The C17–C18 π bond order in the tetracene radical cation from energy bounds alone

The tetracene radical cation, C₁₈H₁₂⁺, has the SMILES c1ccc2cc3cc4ccccc4cc3cc2c1 when neutral, whose order numbers its heavy atoms. It is held planar, with these (y, z) in Å and their images under y → −y and z → −z: C1 (−0.71, −4.89), C3 (1.41, −3.70), C4 (0.72, −2.46), C5 (1.41, −1.23), C6 (0.73, 0). Hydrogens lie on the outer bisectors, with C–H = 1.09 Å. Ĥ is the Coulomb Hamiltonian of 5 of its 17 valence π electrons (114 electrons in all are frozen) in 11 orbitals: π₇² π₈² π₉¹ of Hartree–Fock (ROHF) in 6-31G, and the lowest 8 of the 9 virtual π combinations closest to the STO-3G space. Its rounded integrals define a finite-basis problem, not the continuum one. Energies are in mEh, with totals counted from E(ROHF) = −688.180 Eh. The spin-averaged Fock levels are π₇ −452, π₈ −441, π₉ −286, π₁₀ −48, π₁₁ 50 (12% each on C15 and C6), π₁₂ 56, π₁₃ 129, π₁₄ 146, π₁₅ 172, π₁₆ 249 (13% each on C15 and C6) and π₁₇ 333. Percentages are uncertified weights of orbitals on atoms and, below, of vectors in excitations i → a of the ROHF determinant (only the largest are listed).

ψ is the lowest of 1365 ²Au states (in D₂h), and A is the C17–C18 π bond order, ½(u†v + v†u) summed over spin, for their atomic p_x orbitals u and v, averaged over its D₂h images. Operators are projected on these states. Atomic orbitals are the valence STO-3G functions, projected on all valence π orbitals, inactive ones included, and Löwdin-orthogonalized. Enclose ⟨A⟩ in ψ from the concavity of the lowest energy of Ĥ + λA, using a sharp floor under the second level and these trial states, found anew at each λ in fixed orbitals: configuration interaction truncated by excitation rank. Bounds are rounded outwards. Widths are taken from the printed bounds; other table entries, intermediate steps and diagnostics use unrounded values.

As exceptions, the worked example's bounds on ⟨A⟩, its δ, each λ* and ratios quoted in the text come from the printed numbers. The Ritz bound U is rounded up, and Temple's L down.

Shell by shell, ROHF gives 0.50378 (frozen electrons) − 2×0.00705 (π₇) + 2×0.03610 (π₈) − 0.02783 (π₉) ≈ 0.5341. A's spectrum lies between A₋ = −0.052 and A₊ = 0.789. With ψ as a trial state, the lowest ²Au level of Ĥ + λ(A − 0.53) obeys E₀(λ) ≤ E₀(0) + λ(⟨A⟩ − 0.53). So ⟨A⟩ is enclosed by a Ritz bound U ≥ E₀(0) and Temple's L = E − σ²/(β − E) ≤ E₀(±λ), where E and σ are a trial state's mean energy and spread. β is the second level (at λ = 0, 30% π₇ π₈ → π₉ π₁₀) rounded down, and is proved by an untimed Cholesky factorization after lifting the lowest state. λ is in mEh.

CISD (123 functions) has U = −25.60. At λ = 200, L = −27.003 − 37.675²/(268 + 27.003) ≈ −31.82, so ⟨A⟩ ≥ 0.53 + (−31.82 + 25.60)/200 ≈ 0.498. At λ = −200, L = −28.365 − 36.318²/(271 + 28.365) ≈ −32.78, so ⟨A⟩ ≤ 0.53 + (−25.60 + 32.78)/200 ≈ 0.566.
λ | E | σ | β | L | ⟨A⟩
−1000 | −74.65 | 58.9 | 205 | −87.06 | ≤ 0.592
−500 | −39.64 | 42.0 | 256 | −45.62 | ≤ 0.571
−200 | −28.36 | 36.3 | 271 | −32.78 | ≤ 0.566
−100 | −26.48 | 35.6 | 272 | −30.73 | ≤ 0.582
−50 | −25.91 | 35.5 | 273 | −30.13 | ≤ 0.621
0 | −25.60 | 35.5 | 272 | −29.85 | –
50 | −25.55 | 35.8 | 272 | −29.86 | ≥ 0.444
100 | −25.76 | 36.2 | 271 | −30.20 | ≥ 0.484
200 | −27.00 | 37.7 | 268 | −31.82 | ≥ 0.498
500 | −37.48 | 45.8 | 252 | −44.73 | ≥ 0.491
1000 | −78.44 | 68.4 | 198 | −95.37 | ≥ 0.460

Summed over excited states, the uncertified curvature −E₀″(0) is χ = 2×0.0368²/299 (30% π₇ π₈ → π₉ π₁₀) + 2×0.0816²/310 (41% π₇ → π₁₂) + 2×0.0701²/322 (33% π₈ → π₁₁) + 2×0.0348²/427 (60% π₇ → π₁₅) + … ≈ 0.000109. If the uncertainty δ = U − L(0) = 4.25 and χ stayed constant, ±λ would give a width of 2δ/λ + χλ, which is least, 0.061, at λ* = √(8.50/0.000109) ≈ 280. Of the actual 0.068, rounding aside, about 53% comes from the errors of L, 33% from curvature and the rest from the error of U.

For each trial space, trying round λ in a range set by λ*, the excitation gap and A's spread, and with the width in units of 0.000583, the distance from ROHF's 0.534060 to the uncertified true 0.533477:
trial | dimension | ms each | δ | λ* | best λ tried | lower | upper | width
ROHF | 1 | <0.1 | 80 | 1200 | ±1000 | 0.32 | 0.73 | 700
CIS | 11 | 0.2 | 74 | 1200 | ±1000 | 0.38 | 0.68 | 510
CISD | 123 | 0.7 | 4.2 | 280 | ±200 | 0.498 | 0.566 | 120
CISDT | 533 | 16 | 1.2 | 150 | ±200 | 0.516 | 0.551 | 60
CISDTQ | 1113 | 120 | 0.015 | 17 | ±20 | 0.5316 | 0.5354 | 6.5

From CISD to CISDTQ, δ shrinks 280-fold and the width 18-fold. Every interval contains the ROHF value, 0.53406, so the direction of the correlation shift is not decided. Of the uncertified shift, −0.000583, changes of occupation (chiefly π₇ −0.028, π₈ −0.029, π₁₀ +0.018, π₁₁ +0.019 and π₁₂ +0.012) supply −0.000983. The other 0.000400 is off-diagonal, A_pq times the density matrix, with its largest terms from π₇–π₁₂ (2×0.0557×0.00963 ≈ 0.0011), π₉–π₁₄ (2×0.0223×(−0.00920) ≈ −0.00041) and π₉–π₁₇ (2×0.0490×(−0.00251) ≈ −0.00025).